Order of two Bloch levels at k = (1/2, 1/2, 0) in a body-centred tetragonal lattice with space group I4/mmm

A particle in the infinite continuum has H = −∇² + V, with

V = C₁ + 0.6 C₂
C₁ = cos 2z
C₂ = cos x cos 3z + cos y cos 3z

The coordinates are the phases bᵢ·r of the conventional cell's reciprocal basis, so ∇² = ∂x² + ∂y² + 0.25∂z², with energies in units of ħ²b₁²/2m. Reciprocal vectors G = (h, j, l) have integer entries with h + j + l even, and |G|² = h² + j² + 0.25l².

At Bloch vector k = (1/2, 1/2, 0), sector A is even under (x, y, z) → (y, x, z) and (x, y, −z), and odd under (−y, −x, z). Sector B is even under (−y, −x, z), (y, x, z) and (y, x, −z). Bound their lowest levels, E_A and E_B, and Δ = E_B − E_A.

Bounds are rounded outwards (lower ones down, upper ones up). Percentages, and bounds on Δ for this V, come from the printed numbers.

Term by term V ≥ −(1×1 + 0.6×2) = −2.2, and subdividing the cell proves V ≥ v = −1.82.

Sector A has symmetrized waves of kinetic energy 0.5, 1.5, 2.5, …, of which six are needed.

function | kinetic energy t | mean square
f₁ = sin(x/2 + y/2) | 0.5 | 1/2
f₂ = sin(x/2 + y/2) cos 2z | 1.5 | 1/4
f₃ = sin(3x/2 + y/2) cos z + sin(x/2 + 3y/2) cos z | 2.75 | 1/2
f₄ = sin(x/2 + y/2) cos 4z | 4.5 | 1/4
f₅ = sin(3x/2 + y/2) cos 3z + sin(x/2 + 3y/2) cos 3z | 4.75 | 1/2
f₆ = sin(3x/2 + y/2) cos 5z + sin(x/2 + 3y/2) cos 5z | 8.75 | 1/2

C₁f₁ = f₂
C₂f₁ = (1/2) f₅
Vf₁ = f₂ + 0.3 f₅
C₁f₂ = (1/2) f₁ + (1/2) f₄
C₂f₂ = (1/4) f₃ + (1/4) f₆
Vf₂ = 0.5 f₁ + 0.15 f₃ + 0.5 f₄ + 0.15 f₆

So f₁ has energy θ = 0.5, and squared couplings (after normalization) w₂ = 1²/2 = 0.5 and w₅ = 0.3² = 0.09. Orthogonal to f₁ and f₂, H ≥ t + v ≥ 2.5 − 1.82 = 0.68. So E = 0.07 is a lower bound if the Schur complement of H − E on f₁ and f₂ is nonnegative. Each other function lowers that by at most the product of its couplings over t + v − E, which leaves 1/2 × [[a, b], [b, c]], with
a = 0.43 − 0.09/2.86 ≥ 0.398
c = 0.715 − 0.0225/0.86 − 0.125/2.61 − 0.0225/6.86 ≥ 0.637
b = 0.5
As a > 0 and ac ≥ b², E_A ≥ 0.07. From above, f₁ + u f₂ has energy (0.5 + u + 0.75 u²)/(1 + 0.5 u²), and u = −0.73 gives E_A ≤ 0.14.

Sector B starts at t = 0.5, 0.75, 1.5, …, of which nine are needed.

function | t | mean square
g₁ = cos(x/2 + y/2) | 0.5 | 1/2
g₂ = cos(x/2 − y/2) cos z | 0.75 | 1/4
g₃ = cos(x/2 + y/2) cos 2z | 1.5 | 1/4
g₄ = cos(3x/2 + y/2) cos z + cos(x/2 + 3y/2) cos z | 2.75 | 1/2
g₅ = cos(x/2 − y/2) cos 3z | 2.75 | 1/4
g₆ = cos(x/2 + y/2) cos 4z | 4.5 | 1/4
g₇ = cos(3x/2 + y/2) cos 3z + cos(x/2 + 3y/2) cos 3z | 4.75 | 1/2
g₈ = cos(x/2 − y/2) cos 5z | 6.75 | 1/4
g₉ = cos(3x/2 + y/2) cos 5z + cos(x/2 + 3y/2) cos 5z | 8.75 | 1/2

C₁g₁ = g₃
C₂g₁ = g₅ + (1/2) g₇
Vg₁ = g₃ + 0.6 g₅ + 0.3 g₇
C₁g₃ = (1/2) g₁ + (1/2) g₆
C₂g₃ = (1/2) g₂ + (1/4) g₄ + (1/2) g₈ + (1/4) g₉
Vg₃ = 0.5 g₁ + 0.3 g₂ + 0.15 g₄ + 0.5 g₆ + 0.3 g₈ + 0.15 g₉

Here θ = 0.5, and w₃ = 1²/2 = 0.5, w₅ = 0.6²/2 = 0.18 and w₇ = 0.3² = 0.09. Keeping g₁ and g₃, with E = −1.12 below 0.75 − 1.82:
a = 1.62 − 0.18/2.05 − 0.09/4.05 ≥ 1.509
c = 1.31 − 0.045/0.05 − 0.0225/2.05 − 0.125/3.8 − 0.045/6.05 − 0.0225/8.05 ≥ 0.355
b = 0.5
As a > 0 and ac ≥ b², E_B ≥ −1.12. From above, g₁ + u g₃ has energy (0.5 + u + 0.75 u²)/(1 + 0.5 u²), and u = −0.73 gives E_B ≤ 0.14.

So far −1.26 ≤ Δ ≤ 0.07, which leaves the order open. Now let P project on a sector's n functions of least kinetic energy, listed above or not. Ritz's upper bound ignores the rest. Schur's lower bound keeps the couplings to them, but lowers V to −1.82 among them. Aronszajn's lowers W = V + 1.82 ≥ 0 to WP(PWP)⁻¹PW, and also bounds the second level, which Temple's inequality needs.

sector | n | Ritz (upper) | Schur | Aronszajn | Temple | (upper − best lower)/splitting | time
A | 1 | 0.50 | −0.74 | −0.54 | −2.78 | 1092% | 5 ms
A | 3 | 0.134 | 0.074 | 0.079 | −0.046 | 58% | 4 ms
A | 7 | 0.120 | 0.088 | 0.091 | 0.065 | 30% | 4 ms
A | 18 | 0.099885 | 0.099799 | 0.099801 | 0.099327 | 0.088% | 5 ms
A | 41 | 0.0998132 | 0.0998115 | 0.0998116 | 0.0997953 | 0.0017% | 8 ms
B | 1 | 0.50 | −1.08 | −1.08 | no bound | 1659% | 4 ms
B | 3 | 0.12 | −0.14 | −0.09 | −0.49 | 221% | 5 ms
B | 7 | 0.038 | −0.013 | −0.008 | −0.135 | 48% | 4 ms
B | 17 | 0.0072 | 0.0039 | 0.0041 | −0.0151 | 3.3% | 5 ms
B | 39 | 0.004632 | 0.004581 | 0.004582 | 0.003933 | 0.053% | 7 ms
B | 88 | 0.00458701 | 0.00458685 | 0.00458685 | 0.00458331 | 0.00017% | 17 ms

Hence −0.09522635 ≤ Δ ≤ −0.09522459, and B is lower. Among all the levels at this k (uncertified), E_A is band 3 and E_B is band 1.

First-order perturbation theory gives Δ = 0, missing the splitting. Second order gives 0.5 − 0.5/1 − 0.09/4.25 ≈ −0.021 for A, which is provably too low, by about 127% of |Δ|. For B it gives 0.5 − 0.5/1 − 0.18/2.25 − 0.09/4.25 ≈ −0.101, which is provably too low, by about 111% of |Δ|.

By Hellmann–Feynman, ⟨C⟩ is a level's slope in that term's amplitude. Every term has mean 0 in f₁ and g₁. The means in the converged states are uncertified, and the last column is proved.

term | mean in state A | in state B | Δ without the term
C₁ | −0.61 | −0.59 | [−0.0792, −0.0791]
C₂ | −0.07 | −0.38 | [−0.000001, 0.000001]